Magnetization steps of spins 1/2 on a 21-site fragment of the triangular lattice

All 21 sites have spin s = 1/2. H = Σ J Sᵢ·Sⱼ over 39 bonds:
J = 1 on the path 3–4–…–9, the path 17–18–…–21, 1–3, 1–4, 2–8, 2–9, 4–10, 5–10, 5–11, 6–11, 6–12, 7–12, 7–13, 8–13, 10–11, 10–14, 11–12, 11–14, 11–15, 12–13, 12–15, 12–16, 13–16, 14–15, 14–17, 15–16, 15–17, 15–18, 16–18, 17–19, 19–21
Bound the lowest energy E(S) of each total spin. With M the total Sᶻ, which M are provably the ground state's in H − hM?

Bounds on E(S) are rounded outwards (lower ones down, upper ones up), and the largest ε is rounded up. Gaps, steps and percentages come from the printed numbers.

The polarized state has E(21/2) = 39×0.25 = 9.75. A magnon Σ uᵢS⁻ᵢ lowers this by ε if εuᵢ = Σⱼ J sⱼ(uᵢ − uⱼ). Here Σⱼ J sⱼ is 1 on {1,2,3,9,20,21}, 2 on {4…8,10,13,14,16,17,18,19} and 3 on {11,12,15}, which leads to ε(ε − 3/2)³(ε − 5/2)(ε − 3)(ε³ − 5ε² + (27/4)ε − 7/4)(ε⁶ − 12ε⁵ + (221/4)ε⁴ − (487/4)ε³ + (517/4)ε² − (1815/32)ε + 369/64)² = 0. The largest ε is just under 3.8399 (2-fold). Magnons are bosons whose hard cores and SᶻSᶻ repulsion (J > 0) only raise the energy, so E(21/2 − k) ≥ 9.75 − 3.8399k, and ε is the saturation field.

For S = 11/2, split H − 3M into solvable pieces, whose minima add up to a lower bound. S(A) sums the spins on the sites A. M′ is a piece's own M:
  0.5 S(1,3,4)² − 1.5M′ is least at spin 1/2: 0.5×0.75 − 1.5×(1/2) = −0.375; likewise S(2,8,9)² and S(19,20,21)²
  0.5 S(4,5,10)² − 1.5M′ is least at spin 1/2: 0.5×0.75 − 1.5×(1/2) = −0.375; likewise S(7,8,13)² and S(17,18,19)²
  0.5 S(5,6,11)² − 1.5M′ is least at spin 1/2: 0.5×0.75 − 1.5×(1/2) = −0.375; likewise S(6,7,12)², S(10,11,14)², S(12,13,16)², S(14,15,17)² and S(15,16,18)²
  0.5 S(11,12,15)² is least at spin 1/2: 0.5×0.75 = 0.375
The pieces' fields total 1.5 on 1, 2, 3, 9, 20, 21; 2×1.5 = 3 on 4…8, 10…19. The field missing on single spins costs at most 6×1.5×(1/2) = 4.5. Subtract the squares' s(s+1) terms, 14.625. The sum is −3×0.375 − 3×0.375 − 6×0.375 + 0.375 − 4.5 − 14.625 = −23.25, so at M = S, E(S) ≥ −23.25 + 3S.

A moment bound minimizes ⟨H⟩ requiring only ⟨O†O⟩ ≥ 0 for spin polynomials O of a given degree, and that S² acts as S(S+1) in the moments used. From degree 2 it also uses two facts about a sector's lowest state: ⟨[H, Sᵢ·Sⱼ×Sₖ]⟩ = 0, and ⟨[O, [H, O]]⟩ ≥ 0 for O = Σ c Sᵢ·Sⱼ. At S = 11/2 the sizes are 33 (<0.1 s) and 1765 (11 s) moments. Certified bounds on E(S), with the pieces retuned for each S:
S | multiplets | magnons ≥ | pieces ≥ | degree 1 ≥ | degree 2 ≥ | trial ≤
19/2 | 20 | 5.910 | 5.458 | −4.877 | 5.859 | 5.911
17/2 | 189 | 2.070 | 2.250 | −7.240 | 2.638 | 2.941
15/2 | 1120 | −1.770 | −0.750 | −9.274 | −0.158 | 0.163
13/2 | 4655 | −5.610 | −3.750 | −10.955 | −2.691 | −2.252
11/2 | 14,364 | −9.450 | −6.750 | −12.213 | −4.904 | −4.506
9/2 | 33,915 | −13.290 | −9.108 | −13.074 | −6.584 | −6.076
7/2 | 62,016 | −17.130 | −9.750 | −13.731 | −7.784 | −7.266
5/2 | 87,210 | −20.970 | −9.750 | −14.198 | −8.548 | −7.943
3/2 | 90,440 | −24.810 | −9.750 | −14.485 | −9.013 | −8.480
1/2 | 58,786 | −28.649 | −9.750 | −14.612 | −9.218 | −8.839

Relative to the spectrum's width, about 9.75 + 8.839 = 18.589, the worst gaps to the trial energies are 107% for magnons (at S = 1/2), 16% for pieces (at S = 9/2), 58% for degree 1 (at S = 19/2) and 3.3% for degree 2 (at S = 5/2).

M = S is lowest wherever its trial energy − hS is below the lower bound − hS′ of every other spin S′. That proves these steps below saturation:
  M = 19/2 between h = 5.911 − 2.638 = 3.273 and 9.75 − 5.911 = 3.839
This, at 19/21 of the full M, spans 15% of the saturation field. The table leaves M = 1/2, 3/2, 5/2, 7/2, 9/2, 11/2, 13/2, 15/2 and 17/2 undecided.